A ±J spin glass on the square lattice, repeating every 16 sites

The infinite square lattice consists of the integer points (x, y), with metric R² = x² + y². Spins σ = ±1 have H = −Σ J σσ′, with bonds on the pairs at R² = 1. The couplings have periods (4,0) and (0,4). Counting x from 0 along each row, the rows y = 0 to 3 of a cell are abcd, efgh, ijkl, mnop. Two letters name a bond, which may cross into the next cell. Unless listed, J = 1.

Sample 1: J = −1 on ab, cd, dp, ei, ij, il, lp, mn, mp, op.
Sample 2: J = −1 on ad, am, ef, ei, gk, ij, jk, kl.
Sample 3: J = −1 on ab, am, bn, cg, ef, eh, gh, kl, ko.
Sample 4: J = −1 on ad, bc, bn, cg, co, ij, il, im, jn, kl, mn.

Bound each sample's ground-state energy per cell, E₀, over all configurations of the infinite lattice.

Per cell, E = −S + 2W, where S is the sum of the strengths |J|, and W is that sum over the broken (positive) terms. A loop with a negative product of J is frustrated: it must break a bond. If such loops are weighted so that those through each term add to at most its strength, their total weight is at most W. Those tried here repeat no letter, and loops must close in the infinite lattice.

Sample 1 has S = 32. Its shortest candidates have 4 terms (abfe, cdhg, cdpo, ilpm), and the best weights give W ≥ 3. Breaking ab, cd, il in every cell would pay for these, but gives aefbnm no break. Allowing up to 6, 8 terms (18, 80 candidates) gives 11/3, 4.
The certificate puts weight 1 on cdpo, ilpm, aeijfbnm, abcgfehd. So E₀ ≥ −32 + 2·4 = −24.
Setting σ = +1 only on a, d, i, m breaks ae, dh, lp, op, so W = 4 and E₀ = −24. The shortest loops proved 75% of W. A ground state can break terms with spare strength only at zero density, and here these are gh, gk, hl, jk, jn, kl, ko, no.

Sample 2 has S = 32. Its shortest candidates have 4 terms (abfe, abnm, adhe, efji, ehli, ijnm, jkon, klpo), and the best weights give W ≥ 4.
The certificate puts weight 1 on abnm, adhe, efji, klpo. So E₀ ≥ −32 + 2·4 = −24.
Setting σ = +1 only on a, e, k breaks ab, eh, ij, ko, so W = 4 and E₀ = −24. Strength is spare on bc, bf, cd, cg, co, dp, fg, gh, gk, hl, il, im, jk, jn, mp, no.

Sample 3 has S = 32. Its shortest candidates have 4 terms (abnm, adhe, adpm, bcgf, bcon, efji, ehli, jkon), and the best weights give W ≥ 5.
The certificate puts weight 1 on abnm, adhe, bcgf, efji, jkon. So E₀ ≥ −32 + 2·5 = −22.
Setting σ = +1 only on a, e, g, k breaks ad, bn, ei, fg, jk, so W = 5 and E₀ = −22. Strength is spare on cd, co, dp, gh, gk, hl, il, im, kl, lp, mp, op.

Sample 4 has S = 32. Its shortest candidates have 4 terms (adhe, adpm, bcon, cdhg, cdpo, efji, ehli, ghlk, jkon, klpo), and the best weights give W ≥ 5.
The certificate puts weight 1 on adpm, bcon, cdhg, ehli, klpo. So E₀ ≥ −32 + 2·5 = −22.
Setting σ = +1 only on c, i, n breaks ad, cd, ei, kl, no, so W = 5 and E₀ = −22. Strength is spare on ab, ae, bf, ef, fg, fj, gk, ij, im, jk, jn, mn.

All this took 0.2 s, with the cell's loops already listed.